Do 3sσ and 4fσ cross in ClNa²⁷⁺?

An electron in ℝ³ has H = −½Δ − 17/r_A − 11/r_B in atomic units, with A and B fixed R apart. In ξ = (r_A+r_B)/R and η = (r_B−r_A)/R, the level 3sσ has axial angular momentum m = 0, 2 nodes in ξ and no node in η, and 4fσ has m = 0, no node in ξ and 3 nodes in η (the names are those of the united atom). Are their energies E(R) ever equal?

Bounds are rounded outwards (lower ones down, upper ones up). The column "apart by at least" and the percentage come from the printed bounds.

3sσ starts from charge 28's 3s as −392/9 + 3620R². At large R, 3sσ becomes A's n = 3 parabolic state with n₁ = 2, n₂ = 0, at −289/18. There it is about −289/18 − 11/R + 99/(17R²).
4fσ starts from charge 28's 4f as −49/2 − (1309/90)R². 1sσ, 2pσ, 3dσ and 4fσ never cross, so at large R they end at −289/2 (n = 1 on A), −121/2 (n = 1 on B), −289/8 (n = 2 on A) and −289/18 (n = 3 on A), 4fσ with parabolic numbers n₁ = 0, n₂ = 2. There it is about −289/18 − 11/R − 99/(17R²).
These series put 3sσ lower at small R and 4fσ lower at large R.

With E = −2p²/R², 2r_Ar_B(H−E) is the sum of X = −∂(ξ²−1)∂ + p²(ξ²−1) − 28Rξ on ξ > 1 and Y = −∂(1−η²)∂ + p²(1−η²) − 6Rη on |η| < 1. 3sσ pairs X's third eigenvalue α with Y's lowest β, and 4fσ the lowest with the fourth. As α + β grows with p and vanishes at the level, a level is above a trial energy exactly when its α + β > 0 there. On Laguerre and Legendre series, X and Y are diagonal plus a sum of squares. Dropping the squares beyond a cut gives exact floors under α and β, and zeroing the coefficients beyond it gives ceilings.
At R = 0.3 and p = 1.15, 3sσ has α ≤ −0.7 and β ≤ 0.3, so α + β ≤ −0.4; 4fσ has α ≥ −11.4 and β ≥ 12.6, so α + β ≥ 1.2. So 3sσ < −2(1.15/0.3)² < 4fσ.
At R = 0.5 and p = 1.9, 3sσ has α ≥ 0.5 and β ≥ 0.5, so α + β ≥ 1; 4fσ has α ≤ −14.3 and β ≤ 13.9, so α + β ≤ −0.4. So 4fσ < −2(1.9/0.5)² < 3sσ.
Hence they cross between 0.3 and 0.5. At 0.5, cuts at N Laguerre and L Legendre terms give:
N | L | 4fσ | 3sσ | apart by at least | time
4 | 5 | [−35.0, −30.1] | [−27.3, −27.2] | 2.8 | 5 ms
4 | 7 | [−30.39, −30.36] | [−27.22, −27.20] | 3.14 | 5 ms

Bisecting [0.3, 0.5], with cuts that enclose each level to 1/30 of their difference before rounding:
R | 3sσ | 4fσ | lower | N, L (each the larger of the two levels')
0.4 | [−28.64, −28.62] | [−27.76, −27.75] | 3sσ | 4, 7
0.45 | [−27.9, −27.8] | [−29.0, −28.9] | 4fσ | 4, 7
0.42 | [−28.32, −28.31] | [−28.22, −28.21] | 3sσ | 5, 8
0.44 | [−28.02, −28.01] | [−28.72, −28.70] | 4fσ | 4, 7
0.43 | [−28.17, −28.15] | [−28.46, −28.45] | 4fσ | 4, 7
0.425 | [−28.236, −28.234] | [−28.331, −28.330] | 4fσ | 5, 8
0.422 | [−28.281, −28.280] | [−28.259, −28.258] | 3sσ | 5, 8
0.424 | [−28.251, −28.249] | [−28.307, −28.306] | 4fσ | 5, 8
0.423 | [−28.266, −28.264] | [−28.283, −28.282] | 4fσ | 5, 8
A crossing lies in [0.422, 0.423], a range of 0.24%. The product RE falls as R grows, by the virial theorem, so the energy there is between 0.423×(−28.266)/0.422 ≥ −28.34 and 0.422×(−28.28)/0.423 ≤ −28.21, using long cuts for 3sσ's floor at 0.423 and its ceiling at 0.422.

There, uncertified, 3sσ has kinetic energy 21.9, ⟨ξ⟩ = 2.31 and ⟨η⟩ = 0.66 in its eigenfunctions of X and Y, and 4fσ has 38.4, 1.97 and −0.05, so the slopes differ by 16.5/0.422 ≈ 39. Both have m = 0, yet the non-crossing rule fails, because α is a further conserved quantity: about −0.432 for 3sσ and −13.3 for 4fσ.

Since RE falls, on a stretch [x, y] the difference 3sσ − 4fσ is at least (y × 3sσ's floor at y − x × 4fσ's ceiling at x)/y:
on [0.71, 1], (0.71×35 − 1×24)/1 ≥ 0.850;
on [0.59, 0.71], (0.59×32 − 0.71×26)/0.71 ≥ 0.591;
on [0.525, 0.59], (0.525×31.1 − 0.59×26.3)/0.59 ≥ 1.37;
on [0.5, 0.525], (0.5×30.3 − 0.525×27)/0.525 ≥ 1.85.
That excludes a crossing from 0.5 to 1.